Casimir bounds for Fe₆Mn₄ as a polyhedron of 14 triangles and 1 quadrilateral

Sites 1, 2, 3, 8, 9, 10 are Fe³⁺ (s = 5/2); sites 4, 5, 6, 7 are Mn³⁺ (s = 2). H = Σ J Sᵢ·Sⱼ over 23 bonds (model values, cm⁻¹):
J = 40 on 1–2, 1–3, 2–3, 8–9, 8–10, 9–10
J = 30 on 1–5, 1–6, 2–4, 2–5, 3–4, 3–6, 4–8, 4–10, 6–9, 6–10, 7–8, 7–9
J = −4 on 4–5, 4–7, 5–6, 5–7, 6–7
Bound E₀, the lowest of its 2.9×10⁷ energies, by splitting H into solvable pieces.

Bounds are rounded outwards (lower ones down, upper ones up). Gaps, the slack and its shares come from the printed numbers.

If H is a sum of pieces, E₀ is at least the sum of their lowest eigenvalues. S(A) sums the spins on the sites A, so S(A)² = Σ s(s+1) + 2Σ Sᵢ·Sⱼ. Two such spins of sizes a and b, coupled to c (written a ⊗ b → c), have S(A)·S(B) = [c(c+1) − a(a+1) − b(b+1)]/2. Images are under the 4 symmetries generated by (1 2)(4 6)(8 9) and (1 8)(2 9)(3 10)(4 6)(5 7).

Minimizing each bond, E₀ ≥ −6×40×(5/2)×(5/2 + 1) − 12×30×2×(5/2 + 1) − 5×4×2×2 = −4700. That would need S₁·S(2,3,5,6) = −2×8.75 − 2×7 = −31.5, below its minimum −25.

A star is a site with some of its neighbours. A linear program shares the couplings among stars:
  20 S₁·S(2,3,5,6) ≥ −20×(5/2)×(9 + 1) = −500; likewise S₂·S(1,3,4,5), S₈·S(4,7,9,10) and S₉·S(6,7,8,10)
  20 S₃·S(1,2,4,6) ≥ −20×(5/2)×(9 + 1) = −500; likewise S₁₀·S(4,6,8,9)
  10 S₄·S(2,3,8,10) ≥ −10×2×(10 + 1) = −220; likewise S₆·S(1,3,9,10)
  10 S₅·S(1,2) ≥ −10×2×(5 + 1) = −120; likewise S₇·S(8,9)
  −4 S₄·S₅ ≥ −4×2×2 = −16; likewise S₄·S₇, S₅·S₆ and S₆·S₇
  −4 S₅·S₇ ≥ −4×2×2 = −16
Pairs in several pieces get their full J: 2×20 = 40 on 1–2, 1–3; 20 + 10 = 30 on 1–5, 1–6, 3–4 (and pairs equivalent by symmetry). So E₀ ≥ −4×500 − 2×500 − 2×220 − 2×120 − 4×16 − 16 = −3760. No weights do better: ⟨Sᵢ·Sⱼ⟩ = −6.25 on 1–2, 8–9; −7.125 on 1–3, 2–3, 8–10, 9–10; −6 on 1–5, 2–5, 7–8, 7–9; −5.625 on 1–6, 2–4, 4–8, 6–9; −5.375 on 3–4, 3–6, 4–10, 6–10; 4 on 4–5, 4–7, 5–6, 5–7, 6–7 obeys all such inequalities at this energy. But it makes S(1,2,3)² = 26.25 + 2×(−6.25 − 2×7.125) = −14.75, below its minimum 0.75.

Adding triangles:
  5 S(1,2,3)² ≥ 5×(1/2)×(3/2) = 3.75; likewise S(8,9,10)²
  15 S(1,2,5)² ≥ 0; likewise S(7,8,9)²
  15 S(1,3,6)² ≥ 0; likewise S(2,3,4)², S(4,8,10)² and S(6,9,10)²
  −4 S₄·S₅ ≥ −4×2×2 = −16; likewise S₄·S₇, S₅·S₆ and S₆·S₇
  −4 S₅·S₇ ≥ −4×2×2 = −16
Pairs in several pieces get their full J: 30 + 10 = 40 on 1–2, 1–3 (and pairs equivalent by symmetry). Subtract the squares' s(s+1) terms, 210×8.75 + 90×6 = 2377.5. So E₀ ≥ 2×3.75 − 4×16 − 16 − 2377.5 = −2450. Bicliques such as S(3,5)·S(1,2,4,6) gain nothing.

S(A)², S(B)² and S(A)·S(B) commute, so mixed pieces are solvable too, bonded or not:
  −7 S₄·S(1,5,6,7,9) + 1.15 S(1,5,6,7,9)² is least at 2 ⊗ 6 → 8: −7×12 + 1.15×42 = −35.7 [2 images]
  −4.6 S(5,7)·S(3,4,6,10) + S(5,7)² + 3 S(3,4,6,10)² is least at 0 ⊗ 0 → 0: −4.6×0 + 0 + 3×0 = 0
  16.3 S₁·S(2,3,5,6) + 3.8 S(2,3,5,6)² is least at 5/2 ⊗ 5 → 5/2: 16.3×(−15) + 3.8×30 = −130.5 [4 images]
  −2.3 S(1,5)·S(4,9,10) + 1.9 S(1,5)² + 0.5 S(4,9,10)² is least at 1/2 ⊗ 1 → 3/2: −2.3×0.5 + 1.9×0.75 + 0.5×2 = 1.275 [4 images]
  8 S₃·S(1,2,4,6) + 2 S(1,2,4,6)² is least at 5/2 ⊗ 5 → 5/2: 8×(−15) + 2×30 = −60 [2 images]
  5.7 S₄·S(2,3,8,10) + 1.15 S(2,3,8,10)² is least at 2 ⊗ 4 → 2: 5.7×(−10) + 1.15×20 = −34 [2 images]
  1.7 S(1,3)·S(2,6) + 1.55 S(1,3)² − 1.65 S(2,6)² is least at 3 ⊗ 9/2 → 3/2: 1.7×(−16.5) + 1.55×12 − 1.65×24.75 = −50.2875 [4 images]
  −10.6 S(3,7)·S(5,10) + 4.6 S(3,7)² + 4.6 S(5,10)² is least at 1/2 ⊗ 1/2 → 1: −10.6×0.25 + 4.6×0.75 + 4.6×0.75 = 4.25
Pairs in several pieces get their full J: 2×16.3 + 4 + 2×1.7 = 40 on 1–2; 16.3 + 8 + 7.6 + 3.1 + 2.3 + 1.7 + 1 = 40 on 1–3; 7.6 + 4 + 1 − 2.3 − 3.3 − 7 = 0 on 1–4; 16.3 + 7.6 + 3.8 + 2.3 = 30 on 1–5; 16.3 + 5.7 + 4 + 2.3 + 1.7 = 30 on 1–6; 2.3 − 2.3 = 0 on 1–7, 1–10; 2×2.3 − 2×2.3 = 0 on 1–9; 8 + 7.6 + 6 + 5.7 + 1.7 + 1 = 30 on 3–4; 2×7.6 − 4.6 − 10.6 = 0 on 3–5; 9.2 − 2×2.3 − 4.6 = 0 on 3–7; 6 + 2×2.3 − 10.6 = 0 on 3–10; 7.6 + 2.3 − 2.3 − 4.6 − 7 = −4 on 4–5; 6 + 2×4 − 2×7 = 0 on 4–6; 2×2.3 + 2 − 10.6 = −4 on 5–7 (and pairs equivalent by symmetry). Subtract the squares' s(s+1) terms, 65.5×6 + 84.8×8.75 = 1135. So E₀ ≥ −2×35.7 − 4×130.5 + 4×1.275 − 2×60 − 2×34 − 4×50.2875 + 4.25 − 1135 = −2108.2.

Any state's mean energy bounds E₀ from above. A collinear state with 2, 4…8 down frustrates 1–3, 2–4, 2–5, 4–8, 7–8, 9–10 and gives −4×250 − 8×150 − 5×16 + 4×150 + 2×250 = −1180. In a coupled state Sᵢ acts as gᵢS(A) (projection theorem), with g = 1 at first. Joining A to B adds the energy K times the product S(A)·S(B), where K = Σ J gᵢgⱼ over the bonds between them:
  Align S(1,4,9) to 7: g = 2/7 for s = 2 and 5/14 for s = 5/2.
  Align S(2,6,8) to 7: g = 2/7 for s = 2 and 5/14 for s = 5/2.
  Align S(3,5,7,10) to 9: g = 2/9 for s = 2 and 5/18 for s = 5/2, inner bonds −4×4 = −16.
  S(1,4,9) with S(2,6,8), 7 ⊗ 7 → 7: product (56 − 56 − 56)/2 = −28, K = 2×40×(5/14)×(5/14) + 4×30×(2/7)×(5/14) = 1100/49, energy −4400/7; g scales by 1/2 and 1/2.
  S(1,2,4,6,8,9) with S(3,5,7,10), 7 ⊗ 9 → 2: product (6 − 56 − 90)/2 = −70, K = 4×40×(5/28)×(5/18) + 4×30×(5/28)×(2/9) + 4×30×(1/7)×(5/18) − 4×4×(1/7)×(2/9) = 356/21, energy −3560/3.
So E₀ ≤ −16 − 4400/7 − 3560/3 = −38456/21, with S = 2.

method | certified E₀ | relative gap to −1951.9
23 bonds | ≥ −4700.0 | 141%
+ 232 stars | ≥ −3760.0 | 93%
+ 14 triangles | ≥ −2450.0 | 26%
+ 47 bicliques | ≥ −2450.0 | 26%
20 pieces as above | ≥ −2108.2 | 8.0%
best mixed pieces found (0.4 s) | ≥ −2084.2 | 6.8%
SDP, ⟨O†O⟩ ≥ 0 for O linear in the spins (16 moments, <0.1 s) | ≥ −2334.9 | 20%
SDP, O quadratic (308 moments, 0.2 s) | ≥ −1992.2 | 2.1%
collinear | ≤ −1180.0 | 40%
coupled | ≤ −1831.2 | 6.2%
matrix-product state (80 multiplets kept, S = 2, 3 s) | ≤ −1951.9 | 0

Uncertified ⟨Sᵢ·Sⱼ⟩, averaged over images, in the matrix-product state (coupled state in brackets): −3.18 (−3.57) on 1–2, −3.92 (−3.47) on 1–3, −3.28 (−2.78) on 1–5, −3.25 (−2.86) on 1–6, −2.44 (−2.78) on 3–4, −1.21 (−2.22) on 4–5, 3.07 (4.00) on 5–7. The last split's slack, −1951.9 + 2108.2 = 156.3, divides among its pieces by how far their means in that state (from unrounded correlations) exceed their minima:
piece | mean | minimum | share with images
−7 S₄·S(1,5,6,7,9) + 1.15 S(1,5,6,7,9)² | −14 | −35.7 | 28%
−2.3 S(1,5)·S(4,9,10) + 1.9 S(1,5)² + 0.5 S(4,9,10)² | 8.1 | 1.275 | 17%
16.3 S₁·S(2,3,5,6) + 3.8 S(2,3,5,6)² | −124.1 | −130.5 | 16%
1.7 S(1,3)·S(2,6) + 1.55 S(1,3)² − 1.65 S(2,6)² | −45.6 | −50.2875 | 12%
−10.6 S(3,7)·S(5,10) + 4.6 S(3,7)² + 4.6 S(5,10)² | 18.6 | 4.25 | 9%
−4.6 S(5,7)·S(3,4,6,10) + S(5,7)² + 3 S(3,4,6,10)² | 10.5 | 0 | 7%
8 S₃·S(1,2,4,6) + 2 S(1,2,4,6)² | −55.4 | −60 | 6%
5.7 S₄·S(2,3,8,10) + 1.15 S(2,3,8,10)² | −30.5 | −34 | 4%
Rounding makes the shares total 99%.